Three-index conditions on a few orbitals: dichlorine monoxide (Cl₂O), (14e, 9o)

The model geometry is C2v, with these bond lengths in Å: each Cl–O 1.71. Angle: Cl1–O–Cl2 112°. H is the Coulomb Hamiltonian of 14 electrons in the 9 natural orbitals of a ¹A₁ CASSCF/def2-TZVP solution, with 14 inner orbitals (7 a₁, 1 a₂, 1 b₁, 5 b₂) kept full. This finite model is defined by its integrals in double precision, and its lower bounds say nothing about the continuum.

Orbitals (C2v labels; main atomic weights):
1 (b₁): π(Cl–O); Cl 3p 83%, O 2p 17%
2 (a₂): nonbonding π; Cl 3p 100%
3 (b₂): mainly s; Cl 3s 91%
4 (b₁): π*(Cl–O); O 2p 82%, Cl 3p 17%
5 (a₁): mainly s; O 2s 71%, Cl 3s 17%
6 (b₂): σ(Cl–O); O 2p 52%, Cl 3p 46%
7 (a₁): σ(Cl–O); O 2p 62%, Cl 3p 35%
8 (a₁): σ*(Cl–O); Cl 3p 53%, O 2p 28%
9 (b₂): σ*(Cl–O); Cl 3p 50%, O 2p 42%

The determinant Φ with occupations |222222200⟩ lies at −993.7629 hartree. E is H's lowest singlet eigenvalue, in millihartree (mEh) from there, and −E will be called the correlation energy. On which orbitals must T1 and T2′ be imposed to mend the DQG lower bound?

Energy bounds are rounded outwards (lower ones down, upper ones up). The gaps and percentages that follow come from the printed numbers.

⟨H⟩ is linear in the one- and two-electron density matrices (the moments), so its minimum under conditions that every state obeys is a lower bound, here certified in interval arithmetic. The minimizing moments are called the optimum. With annihilators a, occupations n = a†a and their total N, ⟨B†B⟩ ≥ 0 for any linear combination B of monomials aa (D), a†a† (Q) or a†a (G). For aaa (T1) or a†aa (T2), the three-electron terms cancel in ⟨B†B + BB†⟩ ≥ 0. T2′ is ⟨B†B + CC†⟩ ≥ 0, where C is of type a†aa and B adds single annihilators to it. The moments are spin-invariant, and obey the sum rules ⟨X(N − 14)⟩ = ⟨XS_z⟩ = 0 for X = 1 or a†a.

Full CI (151 ¹A₁ functions) gives a state Ψ with the leading weights |222222200⟩ 0.941, |222221111⟩ 0.024, |222222020⟩ 0.015, |222220202⟩ 0.011, |222220220⟩ 0.0024, |222222002⟩ 0.0017 and occupations 2.000, 1.999, 1.999, 1.998, 1.997, 1.946, 1.940, 0.064, 0.057. Ψ proves E ≤ −84.046 and is numerically exact, so a lower bound's gap to that is its own slack. DQG gives E ≥ −87.65 in 0.2 s, a gap of 3.604 mEh, or 4.3% of the correlation energy.

Restricted to k orbitals, T1 and T2′ are matrices with one row for each operator, or k(2k² − k + 1) spin-adapted rows. The DQG optimum, with (uncertified) occupations 1.999, 1.999, 1.999, 1.996, 1.996, 1.943, 1.936, 0.069, 0.062, violates them by over 10⁻⁵ on 7 of the 36 pairs, 47 of the 84 triples and 112 of the 126 quadruples of orbitals. An eigenvalue is the least value of a condition's mean square over B with coefficients of norm 1. Each line below adds the conditions on one of the most violated sets to DQG, or on all sets of a size at once, as separate matrices.
orbitals | rows | lowest eigenvalue | E ≥ | DQG gap closed
{6,8} | 14 | −0.00048 | −87.65 | 0%
{4,6} | 14 | −0.00012 | −87.65 | 0%
{6,7,9} | 48 | −0.0032 | −87.22 | 12%
{6,7,8} | 48 | −0.0028 | −87.23 | 12%
{6,8,9} | 48 | −0.0024 | −87.52 | 3.6%
{6,7,8,9} | 116 | −0.0057 | −86.57 | 30%
{5,6,7,9} | 116 | −0.0034 | −87.03 | 17%
{1,6,7,9} | 116 | −0.0033 | −87.22 | 12%
{3,6,7,9} | 116 | −0.0033 | −87.20 | 12%
all pairs | 504 | – | −87.65 | 0%
all triples | 4032 | – | −86.90 | 21%

Now grow the best of those quadruples, 6, 7 [σ(Cl–O)] and 8, 9 [σ*(Cl–O)], by adding each time the orbital that exposes the lowest eigenvalue. The DQG optimum violates T1 on the set. Take B₁ = a₈↑a₆↓a₆↑ and B₂ = a₈↑a₇↓a₇↑ (braces are anticommutators).
rounded mean of | Ψ | DQG
{B₁†, B₁} = n₆↑n₆↓n₈↑ + (1−n₆↑)(1−n₆↓)(1−n₈↑) = 1 − n₆↑ − n₆↓ − n₈↑ + n₆↑n₆↓ + n₆↑n₈↑ + n₆↓n₈↑ | 0.0276 | 0.0314
{B₂†, B₂} = n₇↑n₇↓n₈↑ + (1−n₇↑)(1−n₇↓)(1−n₈↑) | 0.0055 | 0.0016
{B₁†, B₂} = [n₈↑ + (1−n₈↑)]a†₆↑a†₆↓a₇↓a₇↑ = a†₆↑a†₆↓a₇↓a₇↑ | 0.0104 | 0.0092
In the last column the cross term's size exceeds the Cauchy–Schwarz limit √(0.0314×0.0016) = 0.0071. For B = B₁ − 3B₂, ⟨B†B + BB†⟩ = 0.0314 + 9×0.0016 − 6×0.0092 = −0.0094, against 0.0147 in Ψ.
The DQG optimum violates T2′ on the set. Take B₁ = a†₆↓a₉↑a₇↑ and B₂ = a†₇↓a₉↑a₆↑.
rounded mean of | Ψ | DQG
{B₁†, B₁} = (1−n₆↓)n₇↑n₉↑ + n₆↓(1−n₇↑)(1−n₉↑) = n₆↓ − n₆↓n₇↑ − n₆↓n₉↑ + n₇↑n₉↑ | 0.0262 | 0.0305
{B₂†, B₂} = n₆↑(1−n₇↓)n₉↑ + (1−n₆↑)n₇↓(1−n₉↑) | 0.0043 | 0.0006
{B₁†, B₂} = −[n₉↑ + (1−n₉↑)]a†₇↑a†₇↓a₆↓a₆↑ = −a†₇↑a†₇↓a₆↓a₆↑ | −0.0104 | −0.0092
In the last column the cross term's size exceeds the Cauchy–Schwarz limit √(0.0305×0.0006) = 0.0043. For B = B₁ + 3B₂, ⟨B†B + BB†⟩ = 0.0305 + 9×0.0006 − 6×0.0092 = −0.0193, against 0.0025 in Ψ. With 116 rows on {6,7,8,9} (0.2 s), E ≥ −86.57: 30% of the DQG gap is closed.

Adding orbital 1, 2, 3, 4 or 5 would expose an eigenvalue of −0.00045, −0.00040, −0.00087, −0.00059 or −0.0020, so 5 [mainly s] is next. The previous optimum violates T2′ on the enlarged set. Take B₁ = a†₅↓a₈↑a₇↑ and B₂ = a†₅↓a₈↑a₅↑.
rounded mean of | Ψ | optimum
{B₁†, B₁} = (1−n₅↓)n₇↑n₈↑ + n₅↓(1−n₇↑)(1−n₈↑) = n₅↓ − n₅↓n₇↑ − n₅↓n₈↑ + n₇↑n₈↑ | 0.00517 | 0.00541
{B₂†, B₂} = n₅↑(1−n₅↓)n₈↑ + (1−n₅↑)n₅↓(1−n₈↑) | 0.00034 | 0.00020
{B₁†, B₂} = [(1−n₅↓)n₈↑ − n₅↓(1−n₈↑)]a†₇↑a₅↑ = −(n₅↓ − n₈↑)a†₇↑a₅↑ | 0.00077 | 0.00148
In the last column the cross term's size exceeds the Cauchy–Schwarz limit √(0.00541×0.00020) = 0.00104. For B = B₁ − 3B₂, ⟨B†B + BB†⟩ = 0.00541 + 9×0.00020 − 6×0.00148 = −0.00167, against 0.00361 in Ψ. With 230 rows on {5,6,7,8,9} (0.3 s), E ≥ −85.578: 57% of the DQG gap is closed.

Adding orbital 1, 2, 3 or 4 would expose an eigenvalue of −0.00024, −0.00020, −0.00056 or −0.00067, so 4 [π*(Cl–O)] is next. The previous optimum violates T2′ on the enlarged set. Take B₁ = a†₉↓a₆↑a₄↑, B₂ = a†₈↓a₇↑a₄↑, B₃ = a†₆↓a₉↑a₄↑ and B₄ = a†₄↓a₈↑a₇↑, with {B₁†, B₄} = {B₃†, B₄} = 0.
rounded mean of | Ψ | optimum
{B₁†, B₁} = n₄↑n₆↑(1−n₉↓) + (1−n₄↑)(1−n₆↑)n₉↓ = n₉↓ + n₄↑n₆↑ − n₄↑n₉↓ − n₆↑n₉↓ | 0.95960 | 0.95862
{B₂†, B₂} = n₄↑n₇↑(1−n₈↓) + (1−n₄↑)(1−n₇↑)n₈↓ | 0.95682 | 0.95563
{B₃†, B₃} = n₄↑(1−n₆↓)n₉↑ + (1−n₄↑)n₆↓(1−n₉↑) | 0.01620 | 0.01587
{B₄†, B₄} = (1−n₄↓)n₇↑n₈↑ + n₄↓(1−n₇↑)(1−n₈↑) | 0.00570 | 0.00573
{B₁†, B₂} = −[n₄↑ + (1−n₄↑)]a†₆↑a†₈↓a₉↓a₇↑ = −a†₆↑a†₈↓a₉↓a₇↑ | −0.01280 | −0.01307
{B₁†, B₃} = −[n₄↑ + (1−n₄↑)]a†₆↑a†₆↓a₉↓a₉↑ = −a†₆↑a†₆↓a₉↓a₉↑ | 0.10703 | 0.10910
{B₂†, B₃} = −[n₄↑ + (1−n₄↑)]a†₆↓a†₇↑a₉↑a₈↓ = −a†₆↓a†₇↑a₉↑a₈↓ | −0.05644 | −0.05553
{B₂†, B₄} = [n₇↑ + (1−n₇↑)]a†₄↑a†₄↓a₈↓a₈↑ = a†₄↑a†₄↓a₈↓a₈↑ | −0.02480 | −0.03055
For B = 3B₁ − 2B₂ − 26B₃ − 9B₄, the last column gives ⟨B†B + BB†⟩ = 9×0.95862 + 4×0.95563 + 676×0.01587 + 81×0.00573 + 12×0.01307 − 156×0.10910 − 104×0.05553 − 36×0.03055 = −0.09533, against 0.57094 in Ψ. With 402 rows on {4,5,6,7,8,9} (0.4 s), E ≥ −85.367: 63% of the DQG gap is closed.

Adding orbital 1, 2 or 3 would expose an eigenvalue of −0.00051, −0.00042 or −0.00059, so 3 [mainly s] is next. The previous optimum violates T2′ on the enlarged set. Take B₁ = a†₃↓a₈↑a₅↑ and B₂ = a†₃↓a₉↑a₃↑.
rounded mean of | Ψ | optimum
{B₁†, B₁} = (1−n₃↓)n₅↑n₈↑ + n₃↓(1−n₅↑)(1−n₈↑) = n₃↓ − n₃↓n₅↑ − n₃↓n₈↑ + n₅↑n₈↑ | 0.00129 | 0.00137
{B₂†, B₂} = n₃↑(1−n₃↓)n₉↑ + (1−n₃↑)n₃↓(1−n₉↑) | 0.00012 | 0.00009
{B₁†, B₂} = [(1−n₃↓) + n₃↓]a†₅↑a†₈↑a₉↑a₃↑ = a†₅↑a†₈↑a₉↑a₃↑ | −0.00032 | −0.00042
In the last column the cross term's size exceeds the Cauchy–Schwarz limit √(0.00137×0.00009) = 0.00035. For B = B₁ + 3B₂, ⟨B†B + BB†⟩ = 0.00137 + 9×0.00009 − 6×0.00042 = −0.00034, against 0.00045 in Ψ. With 644 rows on {3,4,5,6,7,8,9} (0.9 s), E ≥ −84.739: 81% of the DQG gap is closed.

Adding orbital 1 or 2 would expose an eigenvalue of −0.00043 or −0.00033, so 1 [π(Cl–O)] is next. The previous optimum violates T2′ on the enlarged set. Take B₁ = a†₄↓a₇↑a₁↑, B₂ = a†₁↓a₇↑a₄↑ and B₃ = a†₄↓a₇↑a₄↑.
rounded mean of | Ψ | optimum
{B₁†, B₁} = n₁↑(1−n₄↓)n₇↑ + (1−n₁↑)n₄↓(1−n₇↑) = n₄↓ − n₁↑n₄↓ + n₁↑n₇↑ − n₄↓n₇↑ | 0.000940 | 0.001426
{B₂†, B₂} = (1−n₁↓)n₄↑n₇↑ + n₁↓(1−n₄↑)(1−n₇↑) | 0.000201 | 0.000222
{B₃†, B₃} = n₄↑(1−n₄↓)n₇↑ + (1−n₄↑)n₄↓(1−n₇↑) | 0.000054 | 0.000120
{B₁†, B₂} = −[n₇↑ + (1−n₇↑)]a†₁↑a†₁↓a₄↓a₄↑ = −a†₁↑a†₁↓a₄↓a₄↑ | −0.000281 | −0.000382
{B₁†, B₃} = [(1−n₄↓)n₇↑ − n₄↓(1−n₇↑)]a†₁↑a₄↑ = −(n₄↓ − n₇↑)a†₁↑a₄↑ | −0.000054 | −0.000076
{B₂†, B₃} = −[n₄↑n₇↑ − (1−n₄↑)(1−n₇↑)]a†₄↓a₁↓ = (1 − n₄↑ − n₇↑)a†₄↓a₁↓ | −0.000055 | −0.000131
For B = B₁ + 3B₂ + 3B₃, the last column gives ⟨B†B + BB†⟩ = 0.001426 + 9×0.000222 + 9×0.000120 − 6×0.000382 − 6×0.000076 − 18×0.000131 = −0.000602, against 0.000235 in Ψ. With 968 rows on {1,3,4,5,6,7,8,9} (1.9 s), E ≥ −84.479: 88% of the DQG gap is closed.

Orbital 2 [nonbonding π] comes last. With 1,386 rows on {1,2,3,4,5,6,7,8,9} (3.6 s), E ≥ −84.329: 92% of the DQG gap is closed, and 0.283 mEh (0.34% of the correlation energy) is left.

Leaving one orbital out loses part of the full gain, from DQG to T1 and T2′ on all orbitals:
orbital | occupation in Ψ | E ≥ | share of the full gain lost
1 [π(Cl–O)] | 2.000 | −84.576 | 7.4%
2 [nonbonding π] | 1.999 | −84.479 | 4.5%
3 [mainly s] | 1.999 | −84.937 | 18%
4 [π*(Cl–O)] | 1.998 | −84.747 | 13%
5 [mainly s] | 1.997 | −85.818 | 45%
6 [σ(Cl–O)] | 1.946 | −86.99 | 80%
7 [σ(Cl–O)] | 1.940 | −87.05 | 82%
8 [σ*(Cl–O)] | 0.064 | −86.67 | 70%
9 [σ*(Cl–O)] | 0.057 | −86.63 | 69%

So 5 of the 9 orbitals, with 17% of the rows, bring 62% of what all 9 gain.